Certifying the spin gap of a C₁₂H₁₂ hydrocarbon with one octagon in the Hubbard model

The molecule is C₁₂H₁₂, with the SMILES C=CC1=CC=CC(C=C)=CC=C1. Its 12 carbons, numbered in that order, have one π orbital each, and the 12 bonds are 1–2–…–9, 10–11–12, 3–12 and 7–10. The Hamiltonian is H = −t Σ hᵢⱼ + U Σ nᵢ↑nᵢ↓, where hᵢⱼ = Σσ (c†ᵢσ cⱼσ + h.c.) hops along a bond. Here t = 1 and U = 2, so energies are in units of t.

For 12 π electrons in this finite lattice model, E(S) is the lowest energy with total spin S. Which spin lies lowest, and by how much?

Bounds are rounded outwards (lower ones down, upper ones up). Gaps and percentages come from the rounded numbers.

The Hückel levels are ±2.175, ±1.848, ±1.414, ±1.126, ±0.765 and 0 (twice), so 12 free electrons leave an open shell, with two in the two orbitals at 0. That level is spanned by |1⟩ − |3⟩ + |5⟩ − |7⟩ + |9⟩ + |11⟩ and |4⟩ − |6⟩ + |10⟩ − |12⟩, which share no atom. Atoms 1, 3, 5, 7, 9 and 11 form one sublattice, against six in the other, so Lieb's theorem gives S = 0, but not the size of the gap. The table has the first four of the seven possible spins.

S | multiplets | free electrons | E(S) ≤ (Lanczos vector)
0 | 226,512 | −14.66 | −9.869
1 | 382,239 | −14.66 | −9.740
2 | 196,625 | −13.13 | −8.710
3 | 44,044 | −10.87 | −7.249

The trial states suggest Δ = E(1) − E(0) ≈ 0.129, but a positive lower bound on Δ needs a lower bound on E(1) above −9.869. We minimize ⟨H⟩ over moments for which ⟨A†B⟩ is a positive semidefinite matrix, and verify the dual solution in interval arithmetic. The sector enters as ⟨A†Z⟩ = 0 for Z = Σnᵢ − 12 and the total Sᶻ − S and S⁺, which annihilate a multiplet's top state. Moments are averaged over particle–hole conjugation and the four permutations of the atoms that preserve H. Rung 0 draws A and B from 1, cᵢσ, nᵢ, nᵢ↑nᵢ↓, cᵢ↑cᵢ↓ and the spins Sᵢ, and each later rung adds a family, all together with adjoints, spin-rotated images and i ↔ j.

rung | added | moments | seconds | E(0) ≥ | E(1) ≥ | Δ ≥ | Δ ≤
0 | – | 112 and 195 | 0.2 | −14.658 | −14.658 | −4.789 | 4.918
1 | nᵢ↓cᵢ↑ on the 12 atoms | 142 and 260 | 0.2 | −10.586 | −10.253 | −0.384 | 0.846
2 | Sᶻᵢcⱼ↑ + S⁻ᵢcⱼ↓ on the 12 bonds | 243 and 481 | 0.5 | −10.172 | −9.989 | −0.120 | 0.432
3 | Sᶻᵢcₖ↑ + S⁻ᵢcₖ↓ on the 14 pairs i, k two bonds apart | 433 and 886 | 2.2 | −10.092 | −9.924 | −0.055 | 0.352
4 | c†ⱼ↓cᵢ↑cᵢ↓ on the 12 bonds | 651 and 1347 | 4.2 | −10.086 | −9.911 | −0.042 | 0.346
5 | nᵢcⱼ↑ on the 12 bonds | 915 and 1910 | 11 | −10.051 | −9.848 | 0.021 | 0.311
6 | c†c and cc on all 66 pairs (the D, Q and G conditions) | 1580 and 3742 | 55 | −9.960 | −9.821 | 0.048 | 0.220

Rung 5 is the first to prove Δ > 0, and the last bracket is 133% as wide as the expected gap. For the other spins, rung 1 without the condition on S⁺ gives E(S) ≥ −9.246 for all S ≥ 2. So the ground state is a singlet, and these bounds put every other spin at least 0.048 higher. The differences of each rung's two lower bounds, 0.333, 0.183, 0.168, 0.175, 0.203 and 0.139 from rung 1 on, are only estimates. At rung 5, a rotation-invariant mixture with only ⟨S²⟩ ≥ 2 has 915 moments and gives E(1) ≥ −10.053, a loss of 0.205. Keeping Sᶻ = 1 but dropping the condition on S⁺ gives −9.848, with no loss at these digits.

Some uncertified moments at rung 6, beside the symmetry-averaged trial states', are:

moment | S = 0, optimum | S = 0, trial | S = 1, optimum | S = 1, trial
⟨Sᶻ₁⟩ | 0.000 | 0.000 | 0.109 | 0.104
⟨Sᶻ₂⟩ | 0.000 | 0.000 | −0.025 | −0.031
⟨Sᶻ₃⟩ | 0.000 | 0.000 | 0.081 | 0.087
⟨Sᶻ₄⟩ | 0.000 | 0.000 | 0.130 | 0.131
⟨Sᶻ₅⟩ | 0.000 | 0.000 | 0.075 | 0.077
⟨h₁₂⟩ | 1.566 | 1.591 | 1.539 | 1.573
⟨h₂₃⟩ | 0.874 | 0.857 | 0.899 | 0.879
⟨h₃₄⟩ | 1.029 | 1.032 | 1.022 | 1.029
⟨h₄₅⟩ | 1.159 | 1.167 | 1.173 | 1.184
electrons per orbital at −1.126 | 1.905 | 1.909 | 1.908 | 1.916
electrons per orbital at −0.765 | 1.871 | 1.877 | 1.855 | 1.881
electrons per orbital at 0.000 | 1.000 | 1.000 | 1.000 | 1.000
electrons per orbital at 0.765 | 0.129 | 0.123 | 0.144 | 0.119

For other values of U the first rungs give these lower bounds on Δ.

U | E(0) ≤ | E(1) ≤ | difference | rung 1 | rung 2 | rung 3 | rung 4 | rung 5
1 | −12.015 | −11.976 | 0.039 | −0.129 | −0.048 | −0.020 | −0.014 | 0.012
4 | −6.860 | −6.607 | 0.253 | −0.769 | −0.247 | −0.102 | −0.087 | −0.018
8 | −3.955 | −3.760 | 0.195 | −0.836 | −0.306 | −0.093 | −0.085 | −0.045
16 | −2.063 | −1.959 | 0.104 | −0.555 | −0.207 | −0.041 | −0.038 | −0.023